Li²⁺ in a spherical cavity with a Neumann wall: local-energy bounds

In atomic units, H = −½∇² − 3/r acts in the 3D continuum region r < 0.5, with ∂ψ/∂r = 0 at r = 0.5. Bound E, the lowest level with ℓ = 1, from both sides. Levels are counted within that sector.

Bounds are rounded outwards (lower ones down, upper ones up). Gaps come from the printed numbers.

Put r = ½x and write the radial function as r f(x). On 0 < x < 1,
  Hf = [−2x f″ − 8f′ − 6f]/x.
The boundary condition is f′(1) = −f(1). If f > 0 inside, E lies between the extremes of the local energy e = Hf/f (Barta). For e to stay finite, f needs f′(0) = −(3/4)f(0) (the cusp).

For f = a₀ + a₁x + a₂x² that means 3a₀ + 4a₁ = 0 and a₀ + 2a₁ + 3a₂ = 0, so f = 12 − 9x + 2x². Then e = (14 − 12x)/(12 − 9x + 2x²), which is least at x = 1 and greatest at x = 0, so 0.4 ≤ E ≤ 7/6.

Degree 3 allows:
  f = 284 − 213x + 54x² − 5x³,
  f′ = −213 + 108x − 15x²,
  f″ = 108 − 30x,
  x·Hf = 198x − 144x² + 30x³,
  e = (198 − 144x + 30x²)/(284 − 213x + 54x² − 5x³).
Expand both polynomials in x^j(1 − x)^(3 − j):
j | numerator | denominator | ratio
0 | 198 | 284 | 0.69718
1 | 450 | 639 | 0.70423
2 | 336 | 480 | 0.70000
3 | 84 | 120 | 0.70000
The denominators are positive, so f has no other zero and e is a weighted mean of the ratios. Rows 0 and 1 prove 0.69718 ≤ E ≤ 0.70423. Subdivision sharpens that to 0.69718 ≤ E ≤ 0.70126, with e least at x = 0.

Degree 6 does better:
  f = 83980 − 62985x + 15954x² − 1433x³ − 47x⁴ + 17x⁵ − x⁶,
  f′ = −62985 + 31908x − 4299x² − 188x³ + 85x⁴ − 6x⁵,
  f″ = 31908 − 8598x − 564x² + 340x³ − 30x⁴,
  x·Hf = 58830x − 44136x² + 11230x³ − 1078x⁴ + 6x⁵ + 6x⁶,
  e = (58830 − 44136x + 11230x² − 1078x³ + 6x⁴ + 6x⁵)/(83980 − 62985x + 15954x² − 1433x³ − 47x⁴ + 17x⁵ − x⁶).
Expand both polynomials in x^j(1 − x)^(6 − j):
j | numerator | denominator | ratio
0 | 58830 | 83980 | 0.7005239
1 | 308844 | 440895 | 0.7004933
2 | 673000 | 960729 | 0.7005097
3 | 779082 | 1112133 | 0.7005295
4 | 505242 | 721228 | 0.7005302
5 | 174004 | 248395 | 0.7005133
6 | 24858 | 35485 | 0.7005213
Rows 1 and 4, rounded outwards, prove 0.7004933 ≤ E ≤ 0.7005303. Subdivision sharpens that to 0.7005088 ≤ E ≤ 0.7005240, with e least near x = 0.21.

The next level in the sector is Δ ≈ 56.9 higher. Polynomials fitted to flatten e about a numerical solution's energy, checked exactly, give:
degree | lower | upper | gap/Δ | seconds
4 | 0.6998 | 0.7014 | 2.8e-5 | 0.005
6 | 0.70052020 | 0.70052060 | 7.0e-9 | 0.01

At E ≈ 0.7005 the eigenfunction's series begins 1 − 0.75x + 0.190x² − 0.0171x³ − 5.48e-4 x⁴ + 1.91e-4 x⁵, and f/83980 begins 1 − 0.75x + 0.190x² − 0.0171x³ − 5.60e-4 x⁴ + 2.02e-4 x⁵. The printed f of degree 6 has ⟨r⟩ ≈ 0.3956, against 0.3956 for the eigenfunction (both uncertified). Its bounds are 2.7e-7 Δ apart, while its mean energy agrees with E to 1e-8 Δ.

The sector's lowest level of H + gr² is concave in g, with slope ⟨r²⟩. Local-energy bounds put it above 2.325 at g = 10, above −0.936 at g = −10 and below 0.701 at g = 0. The two chords give 0.1624 ≤ ⟨r²⟩ ≤ 0.1637.